Proving the ground-state spin of a seven-site cluster with 11 bonds as a site energy varies

The seven sites have one orbital each, and the 11 bonds are 1–2–3–4–5, 6–7, 1–5, 2–4, 2–5, 3–5, 4–6 and 4–7. The Hamiltonian is H = −t Σ hᵢⱼ + U Σ nᵢ↑nᵢ↓, where hᵢⱼ = Σσ (c†ᵢσ cⱼσ + h.c.) hops along a bond. Here t = −1 and U = 6, so energies are in units of |t|.

Let H(λ) be this Hamiltonian with the energy of sites 6 and 7 lowered by λ. E(S) is the finite model's lowest energy with six electrons and total spin S. Which spin is lowest at each point of 0.5 ≤ λ ≤ 2?

Lower bounds are rounded down, intervals where the spin is proved are rounded inwards, and those that contain a crossing outwards. Percentages come from the printed intervals.

Values on a grid prove nothing in between, but each E is a minimum of functions linear in λ, and so is concave. It therefore lies above the chord through any two lower bounds, between their points, and below the straight line ⟨H(λ)⟩ of any one trial state, whose slope is that state's occupation of the shifted sites, with a minus sign. The lower bounds below come from verified Cholesky factorizations (the numbers of multiplets are 490 for S = 0 and 588 for S = 1; 0.5 s in all), and the lines from the lowest state at each point, rounded upwards.

λ | E(0) ≥ | line above E(0) | E(1) ≥ | line above E(1) | other spins ≥
0.5 | −5.7966 | −4.8995 − 1.794λ | −5.7294 | −4.8273 − 1.804λ | −5.3751
1 | −6.7103 | −4.8524 − 1.8578λ | −6.6795 | −4.663 − 2.0164λ | −6.3101
1.25 | −7.1781 | −4.8237 − 1.8833λ | −7.1843 | −4.6567 − 2.0219λ | −6.7866
2 | −8.6142 | −4.7284 − 1.9428λ | −8.7074 | −4.6271 − 2.0401λ | −8.2738

The lines above E(1) from λ = 1.25 and 2 meet at λ ≈ 1.6264, at a height of −7.9451. The nearest rival chord, under E(0), is at −7.8988 there and clears both ends too, so S = 1 on that whole interval. Between λ = 1 and 1.25, the chord under E(1) minus the line −4.8524 − 1.8578λ above E(0) goes from 0.0307 to −0.00965, which gives S = 0 from 1 up to 1.190. Between λ = 1.25 and 1, the chord under E(0) minus the line −4.6567 − 2.0219λ above E(1) goes from 0.005975 to −0.0317, which gives S = 1 from 1.25 down to 1.211. The points were chosen one at a time, each near the middle of a long stretch that was still open. Using every interval's chords and the lines from its two ends, they decide this much:

point added | proved | share of the range left open
0.5 and 2 | S = 0 on (0.5, 0.85); S = 1 on (1.43, 2) | 39%
1 | S = 0 on (0.5, 1.18); S = 1 on (1.28, 2) | 6.7%
1.25 | S = 0 on (0.5, 1.202); S = 1 on (1.211, 2) | 0.60%

The singlet and the triplet cross somewhere in 1.202 ≤ λ ≤ 1.211. At λ = 1.25 their lines' slopes are −1.8833 and −2.0219, so raising λ favours the triplet.